The low levels of He₂H₆⁹⁺ as a piece of the triangular lattice

Nuclei 1–8, of charges 2, 1, 1, 1, 1, 1, 2, 1, are fixed in the xy plane at (0,1), (0,3), (1,0), (1,2), (3,0), (3,2), (4,1) and (4,3), with x in units of 0.25 and y in units of 0.25√3. An electron in ℝ³, at distances r₁, …, r₈ from them, has H = −½Δ − 2/r₁ − 1/r₂ − … − 1/r₆ − 2/r₇ − 1/r₈ in atomic units. Which levels lie below −5.445, and in what order?

Bounds are rounded outwards (lower ones down, upper ones up). Gaps come from the printed bounds.

The point group C₂v makes the sites within {1,7}, {2,8}, {3,5} and {4,6} equivalent. Its 4 symmetry sectors are named here by a function that belongs to each, about the centroid, (s) being the invariant one. The second level of (s) is called 2(s). One s orbital on each of the 8 sites spans 4×(s) and 4×(x), and the 24 p orbitals span 8×(s), 8×(x), 4×(z) and 4×(xz).

The table gives the distances Rᵢⱼ and, from their unrounded values, the potential of the other charges Zⱼ and ⟨H⟩ (rounded up) in each nucleus's own 1s orbital.
site | to 1 | to 2 | to 3 | to 4 | to 5 | to 6 | to 7 | to 8 | Σ Zⱼ/Rᵢⱼ | 1s energy
1 | 0 | 0.866 | 0.5 | 0.5 | 0.866 | 0.866 | 1 | 1.32 | 10.2 | −10.7
2 | 0.866 | 0 | 1.32 | 0.5 | 1.5 | 0.866 | 1.32 | 1 | 9.40 | −6.92
3 | 0.5 | 1.32 | 0 | 0.866 | 0.5 | 1 | 0.866 | 1.5 | 11.9 | −7.45
4 | 0.5 | 0.5 | 0.866 | 0 | 1 | 0.5 | 0.866 | 0.866 | 13.6 | −7.90

By Birman–Schwinger, the levels below −(3.3)²/2 are as many as the eigenvalues above 3.3 of Σ ZᵢPᵢₙ/n, where Zᵢ is site i's charge and Pᵢₙ projects on its shell n of Sturmians (hydrogen orbitals with exponent 3.3) in the inner product of −½Δ + 5.445. Past shell N, replacing 1/n by 0 can only lower that count, and by 1/(N+1) only raise it. The larger count is finite once 10/(N+1) < 3.3, from N = 3 on. Interval arithmetic gives these numbers of levels in each sector, and of states in all:
N | (s) | (x) | (z) | others | states | time
2 | ≥1 | ≥0 | ≥0 | ≥0 | ≥1 | 10 ms
3 | 2–4 | 1–2 | 1 | 0 | 4–7 | 40 ms
4 | 3–4 | 1–2 | 1 | 0 | 5–7 | 50 ms
6 | 4 | 2 | 1 | 0 | 7 | 0.1 s
So exactly 7 states, not counting spin, lie below −5.445.

Moving the exponent from 3.3 until a count changes encloses each level E.
level | N=4 (0.2 s) | N=6 (0.4 s) | N=10 (3.2 s) | functions | last gap/(−E)
1(s) | [−13.10, −12.76] | [−13.046, −12.975] | [−13.029, −13.013] | 880 | 0.1%
2(s) | [−9.19, −8.62] | [−9.110, −9.026] | [−9.095, −9.082] | 880 | 0.1%
3(s) | [−6.32, −5.69] | [−6.206, −6.109] | [−6.187, −6.173] | 880 | 0.2%
4(s) | [−5.96, −4.86] | [−5.79, −5.60] | [−5.748, −5.725] | 880 | 0.4%
1(x) | [−9.99, −9.19] | [−9.85, −9.67] | [−9.805, −9.771] | 880 | 0.3%
2(x) | [−6.24, −5.04] | [−6.06, −5.87] | [−6.022, −6.000] | 880 | 0.4%
1(z) | [−7.29, −7.04] | [−7.257, −7.227] | [−7.2527, −7.2503] | 660 | 0.03%
Of 14 pairs of levels in different sectors, these columns order 11, 14 and 14. N = 10 proves 1(s) < 1(x) < 2(s) < 1(z) < 3(s) < 2(x) < 4(s).

The first excitation, to 1(x), costs between 3.20 and 3.26.

With all lengths times 2, N = 10 gives 1(s) in [−7.725, −7.687], 1(x) in [−6.947, −6.866], 2(s) in [−6.148, −6.123], 1(z) in [−4.9155, −4.9111], 3(s) in [−5.093, −5.006], 2(x) in [−4.956, −4.922] and 4(s) in [−4.602, −4.582]. So on the way 1(z) crosses 3(s) and 1(z) crosses 2(x).